Where Temple's bound loses for ¹A₁, ³E and ¹E in He₃H⁵⁺ (regular tetrahedron, R = 0.8 bohr)

Two electrons move in the continuum around fixed nuclei: He(1), He(2), He(3) and H form a regular tetrahedron of edge R, where R = 0.8. In atomic units Ĥ = h₁ + h₂ + 1/r₁₂, with h = −∇²/2 − 2/r_He(1) − 2/r_He(2) − 2/r_He(3) − 1/r_H. Energies omit the nuclear repulsion, 3·2/0.8 + 3·4/0.8 = 22.5. The point group is C3v, with He(1) at (0.23, 0.40, −0.09), He(2) at (0.23, −0.40, −0.09), He(3) at (−0.46, 0, −0.09) and H at (0, 0, 0.56). In each of the sectors ¹A₁ (totally symmetric), ³E (transforming like x) and ¹E, the levels are E₀ ≤ E₁ ≤ …, with each multiplet counted once. How is a trial function's residual spread over kinetic energy, and what does weighting it gain?

Bounds are rounded outwards (lower ones and ρ down, upper ones up), and gaps and percentages come from the printed numbers. Gaps, w and w·m are rounded up, and shares of ‖r‖² down.

Certified lower bounds on the levels of h include −9.282 (1a₁), −5.645 (1e), −4.932 (2a₁), −3.613 (3a₁), −2.813 (2e) and −2.645 (3e). Their sums bound the levels of Ĥ, as the repulsion is positive. Bazley's projection, 1/r₁₂ ≥ (Q r₁₂ Q)⁻¹ with Q spanned by the pairs of 35 orbitals, restores part of it:

sector | some low configurations without repulsion | Bazley's E₀ ≥ | Bazley's E₁ ≥
¹A₁ | (1a₁)² −18.564, 1a₁ 2a₁ −14.214, 1a₁ 3a₁ −12.895 | −17.130 | −13.104
³E | 1a₁ 1e −14.927, 1a₁ 2e −12.095, 1a₁ 3e −11.927 | −13.966 | −11.419
¹E | 1a₁ 1e −14.927, 1a₁ 2e −12.095, 1a₁ 3e −11.927 | −13.636 | −11.407

For a normalized ψ of K symmetrized correlated Gaussians, λ = ⟨Ĥ⟩ is an upper bound and r = (Ĥ − λ)ψ is the residual. If λ < ρ ≤ E₁, then (Ĥ − E₀)(Ĥ − ρ) ≥ 0, which gives Temple's E₀ ≥ λ − ‖r‖²/(ρ − λ). Even with half its kinetic energy, h is certified to stay above −11.7. So with T the electrons' kinetic energy and any s > 0, Ĥ + c ≥ (T + s)/2 for c = 23.4 + s/2. Dividing the product by Ĥ + c discounts the residual's short wavelengths, and gives the weighted bound E₀ ≥ λ − μ(ρ + c)/(ρ − λ) for a certified μ ≥ 2⟨r|(T + s)⁻¹|r⟩. Both norms are rounded up far enough to cover the rounding of λ.

Both norms come from m(t) = ⟨r|exp(−tT)|r⟩, in which kinetic energies above about 1/t are damped: ‖r‖² = m(0), and μ must be at least 2∫exp(−st)m(t)dt over t > 0. That integrand is convex, so trapezoids overestimate it, and any μ ≥ Σ w·m will do. The weight w is exp(−st) times the lengths of the intervals beside t, with 2/s for the unbounded one. Each sector's first table has m for several bases, and that sum for the largest, all rounded up. Its second compares some smaller bases' gaps with their error, estimated by the height δ of their λ above the best one.

¹A₁ has ρ = −13.104, s = 5 and c = 25.9:

t | m, K = 8 | m, K = 32 | m, K = 128 | w | w·m
0 | 4.84 | 1.20 | 0.166 | 5.00×10⁻⁶ | 8.30×10⁻⁷
5×10⁻⁶ | not computed | not computed | 0.00771 | 2.00×10⁻⁵ | 1.55×10⁻⁷
2×10⁻⁵ | not computed | 0.264 | 0.00287 | 9.50×10⁻⁵ | 2.73×10⁻⁷
0.0001 | not computed | 0.0948 | 0.000943 | 0.000480 | 4.53×10⁻⁷
0.0005 | 0.954 | 0.0287 | 0.000329 | 0.00190 | 6.26×10⁻⁷
0.002 | 0.467 | 0.00909 | 0.000133 | 0.00941 | 1.26×10⁻⁶
0.01 | 0.149 | 0.00233 | 3.61×10⁻⁵ | 0.0457 | 1.65×10⁻⁶
0.05 | 0.0199 | 0.000310 | 4.34×10⁻⁶ | 0.148 | 6.43×10⁻⁷
0.2 | 0.00209 | 2.93×10⁻⁵ | 3.11×10⁻⁷ | 0.203 | 6.32×10⁻⁸

The sum is at most 5.96×10⁻⁶. With μ = 5.96×10⁻⁶ and λ = −17.0160881 the gap is 5.96×10⁻⁶·12.796/3.9120881 ≤ 0.0000195, against Temple's 0.166/3.9120881 ≤ 0.0425. So E₀ ∈ [−17.0161076, −17.0160881].

K | λ | δ | ‖r‖² | μ | Temple gap/δ | weighted gap/δ
2 | −16.926 | 0.0901 | 14.2 | 0.203 | 41 | 7.5
4 | −16.987 | 0.0291 | 9.18 | 0.0677 | 81 | 7.7
8 | −17.0084 | 0.00769 | 4.84 | 0.0189 | 161 | 8.1
16 | −17.01495 | 0.00114 | 2.63 | 0.00303 | 590 | 8.7
32 | −17.01594 | 0.000148 | 1.20 | 0.000395 | 2073 | 8.7

³E has ρ = −11.419, s = 5 and c = 25.9:

t | m, K = 8 | m, K = 32 | m, K = 128 | w | w·m
0 | 5.05 | 1.77 | 0.324 | 2.00×10⁻⁵ | 6.48×10⁻⁶
2×10⁻⁵ | not computed | not computed | 0.0180 | 0.000100 | 1.80×10⁻⁶
0.0001 | not computed | 0.281 | 0.00583 | 0.000480 | 2.80×10⁻⁶
0.0005 | 1.51 | 0.0950 | 0.00212 | 0.00190 | 4.03×10⁻⁶
0.002 | 0.875 | 0.0344 | 0.000971 | 0.00941 | 9.14×10⁻⁶
0.01 | 0.286 | 0.00907 | 0.000312 | 0.0457 | 1.43×10⁻⁵
0.05 | 0.0342 | 0.00136 | 4.78×10⁻⁵ | 0.148 | 7.08×10⁻⁶
0.2 | 0.00387 | 0.000160 | 4.26×10⁻⁶ | 0.203 | 8.65×10⁻⁷

The sum is at most 4.65×10⁻⁵. With μ = 4.65×10⁻⁵ and λ = −13.924876 the gap is 4.65×10⁻⁵·14.481/2.505876 ≤ 0.000269, against Temple's 0.324/2.505876 ≤ 0.130. So E₀ ∈ [−13.925145, −13.924876].

K | λ | δ | ‖r‖² | μ | Temple gap/δ | weighted gap/δ
2 | −13.788 | 0.137 | 14.5 | 0.264 | 45 | 12
4 | −13.862 | 0.0629 | 8.20 | 0.118 | 53 | 11
8 | −13.910 | 0.0149 | 5.05 | 0.0326 | 136 | 13
16 | −13.9212 | 0.00368 | 3.15 | 0.00855 | 342 | 13
32 | −13.92432 | 0.000556 | 1.77 | 0.00147 | 1271 | 15

¹E has ρ = −11.407, s = 5 and c = 25.9:

t | m, K = 8 | m, K = 32 | m, K = 128 | w | w·m
0 | 6.11 | 1.73 | 0.338 | 2.00×10⁻⁵ | 6.76×10⁻⁶
2×10⁻⁵ | not computed | not computed | 0.0256 | 0.000100 | 2.56×10⁻⁶
0.0001 | not computed | 0.297 | 0.00929 | 0.000480 | 4.46×10⁻⁶
0.0005 | 2.23 | 0.126 | 0.00344 | 0.00190 | 6.54×10⁻⁶
0.002 | 1.17 | 0.0492 | 0.00135 | 0.00941 | 1.28×10⁻⁵
0.01 | 0.457 | 0.0140 | 0.000406 | 0.0457 | 1.86×10⁻⁵
0.05 | 0.108 | 0.00220 | 5.47×10⁻⁵ | 0.148 | 8.10×10⁻⁶
0.2 | 0.0126 | 0.000238 | 4.58×10⁻⁶ | 0.203 | 9.30×10⁻⁷

The sum is at most 6.08×10⁻⁵. With μ = 6.08×10⁻⁵ and λ = −13.489459 the gap is 6.08×10⁻⁵·14.493/2.082459 ≤ 0.000424, against Temple's 0.338/2.082459 ≤ 0.163. So E₀ ∈ [−13.489883, −13.489459].

K | λ | δ | ‖r‖² | μ | Temple gap/δ | weighted gap/δ
1 | −12.992 | 0.497 | 15.7 | 0.701 | 20 | 13
2 | −13.207 | 0.282 | 14.6 | 0.430 | 29 | 12
4 | −13.413 | 0.0765 | 10.3 | 0.152 | 67 | 14
8 | −13.458 | 0.0315 | 6.11 | 0.0578 | 95 | 13

At most 2.72 m(t) of ‖r‖² can lie at kinetic energies T < 1/t, so the rest lies higher. That share is shown for the largest basis, using a lower bound on its ‖r‖². The table also gives the factors by which the error and the two norms fall as K grows, and the enclosure's width relative to the ionization energy (the ion's ground energy, from a separate trial function, less this level's upper bound: −9.280 + 17.016 = 7.736 for ¹A₁, −9.280 + 13.924 = 4.644 for ³E, −9.280 + 13.489 = 4.209 for ¹E).

sector | share of ‖r‖² | K | δ falls by | μ by | ‖r‖² by | width | seconds for the largest basis
¹A₁ | 1 − 2.72·0.00771/0.165 ≥ 87% at T > 200000 | 8 → 32 | 52 | 48 | 4.0 | 0.00025% | 59
³E | 1 − 2.72·0.0180/0.323 ≥ 84% at T > 50000 | 8 → 32 | 27 | 22 | 2.9 | 0.0058% | 54
¹E | 1 − 2.72·0.0256/0.337 ≥ 79% at T > 50000 | 2 → 8 | 9.0 | 7.4 | 2.4 | 0.010% | 57